A donor in a parabolic dot

The confinement has ω_x = 0.5, ω_y = 0.5 and ω_z = 0.25. In effective atomic units and without spin, H = ½p² + 0.125x² + 0.125y² + 0.03125z² − 1/r. Enclose E, the lowest level with L_z = m = 1 and even parity under z → −z, in the 3D continuum.

Bounds, including intermediate ones, are rounded outwards (lower ones down, upper ones up). Gaps and percentages come from the printed numbers.

Expanded, H = H₀ − 1/r with H₀ = ½p² + 0.125ρ² + 0.03125z², where ρ² = x² + y². Its transverse frequency is 0.5. Its spectrum in the sector starts at E₀ = 2·0.5 + 0.5·0.25 = 1.125.

Dropping the harmonic terms leaves the Coulomb level n = 2, so E ≥ −1/8. The tangent 0.125ρ² ≥ 0.433 − 0.375/ρ² turns |m| = 1 into 0.5 and n into 1.5, so dropping the well in z, E ≥ 0.2107. Giving 0.205p² to the attraction puts its level n = 2 at −0.125/0.41. Then H₀ − 0.205p² starts at 1.125·√0.59 ≥ 0.8641. Together, E ≥ 0.5592. From above, the trial function r e^(−λr) with nℓ = 2p has ⟨H⟩ = 0.5λ² − 0.5λ + (51/64)/λ², and λ = 1.3 gives E ≤ 0.6666.

To prove E ≥ ε, show that H − ε has no negative eigenvalue. For a share t of the kinetic energy, write H − ε = [t(p² + λ²)/2 − 1/r] + W. The bracket is diagonal in the Sturmians, which are Coulomb functions with the common exponent λ and ⟨1/r⟩ = 1. Its entries are tλn − 1, with n = radial nodes + ℓ + 1, so only the first few are negative. If W ≥ 0, then W ≥ WP(PWP)⁻¹PW for any projector P (Aronszajn), and with P on a few Sturmians that leaves a finite matrix. For one function φ, with w = ⟨s, Wφ⟩ on each Sturmian s, the determinant changes sign, so that one negative eigenvalue is lifted, if ⟨φ, Wφ⟩ + Σw²/(tλn − 1) < 0. Sturmians left out of a table have w = 0.

Take t = 0.311, λ = 1.5 and ε = 0.5839. Then H₀ − 0.1555p² starts at 1.125·√0.689 ≥ 0.93381. That is at least ε + tλ²/2 = 0.933775, so W ≥ 0. For the single Sturmian φ with nℓ = 2p,
  Wφ = [2.067/r − 1.7089 + 0.125ρ² + 0.03125z²]φ.
The table has each operator's element between s and φ at λ = 1. By scaling, w is their sum with the weights −1.7089/1.5 ≈ −1.1393, 0.125/1.5³ ≈ 0.037037 and 0.03125/1.5³ ≈ 0.0092593, plus 2.067 for s = φ.
s (nℓ) | overlap | ρ² | z² | w | tλn − 1 | w²/(tλn − 1)
2p | 2 | 12 | 3 | 0.2606 | −0.067 | −1.014
3p | −1 | −18 | −9/2 | 0.4310 | 0.3995 | 0.4650
4p | 0 | 18√10/5 | 9√10/10 | 0.4480 | 0.866 | 0.2318
4f | 0 | −8√15/5 | 8√15/5 | −0.1721 | 0.866 | 0.03420
5p | 0 | −6√5/5 | −3√5/10 | −0.1056 | 1.3325 | 0.008369
5f | 0 | 2√30/5 | −2√30/5 | 0.06086 | 1.3325 | 0.002780
The last column and ⟨φ, Wφ⟩ = 0.2606 add up to −0.011 < 0. That lifts the bracket's only negative entry, so E ≥ 0.5839.

Now P takes all Sturmians with n ≤ N. The upper bound is Rayleigh–Ritz's in the same shells, with its own λ, and both are checked in interval arithmetic.
N | functions | λ | t | lower | upper | gap/binding | seconds, given λ
2 | 1 | 1.5 | 0.311 | 0.5839 | 0.667 | 0.15 | 0.009
3 | 2 | 1.9 | 0.2242 | 0.5860 | 0.615 | 0.054 | 0.01
4 | 4 | 1.6 | 0.2841 | 0.58805 | 0.5954 | 0.014 | 0.01
6 | 9 | 1.6 | 0.2839 | 0.58861 | 0.58926 | 0.0012 | 0.01
8 | 16 | 2 | 0.2066 | 0.588724 | 0.588815 | 1.7e-4 | 0.02
11 | 30 | 2.5 | 0.1445 | 0.5887675 | 0.58877045 | 5.5e-6 | 0.02
15 | 56 | 3 | 0.1 | 0.5887701105 | 0.5887701192 | 1.6e-8 | 0.01
The binding energy obeys 0.5362298808 ≤ E₀ − E ≤ 0.5362298895, and relative gaps use its lower end. The earlier lower bounds fall short of the best upper one by 133% (free atom), 71% (tangent), 5.5% (shared kinetic energy) and 0.91% (one-function projection). For a host like ZnSe (mass 0.16, permittivity 9) the energy unit is 53.8 meV, so this level lies about 28.8 meV below E₀.

Keeping only the lowest angular momenta, at N = 8 and the same λ, with t searched afresh:
max ℓ | its weight in ψ at N = 15 (uncertified) | lower | upper
1 | 0.9846 | 0.5882 | 0.602
3 | 0.0150 | 0.588717 | 0.58930
5 | 3.1e-4 | 0.588719 | 0.588823

The best Ritz function's moments (uncertified), with the first trial's in brackets, are ⟨1/r⟩ ≈ 0.586 (0.650), ⟨ρ²⟩ ≈ 3.22 (3.55) and ⟨z²⟩ ≈ 1.21 (0.888).

Varying a factor on the confining frequencies:
factor | E₀ | binding at least | at most
0.3 | 0.3375 | 0.31817 | 0.31818
0.7 | 0.7875 | 0.45693 | 0.45694
1 | 1.125 | 0.53622 | 0.53623
1.4 | 1.575 | 0.62547 | 0.62549

The sector's lowest level of H + gρ² is concave in g, and its slope is the mean ⟨ρ²⟩. So the chords between lower bounds at ±g and E ≤ 0.5887701192 enclose that mean.
g | lower at g | lower at −g | mean ≥ | ≤
0.04 | 0.7100267947 | 0.4494674496 | 3.03 | 3.49
0.004 | 0.6015787659 | 0.5757859326 | 3.202 | 3.247
0.0004 | 0.5900587485 | 0.5874797178 | 3.2215 | 3.2261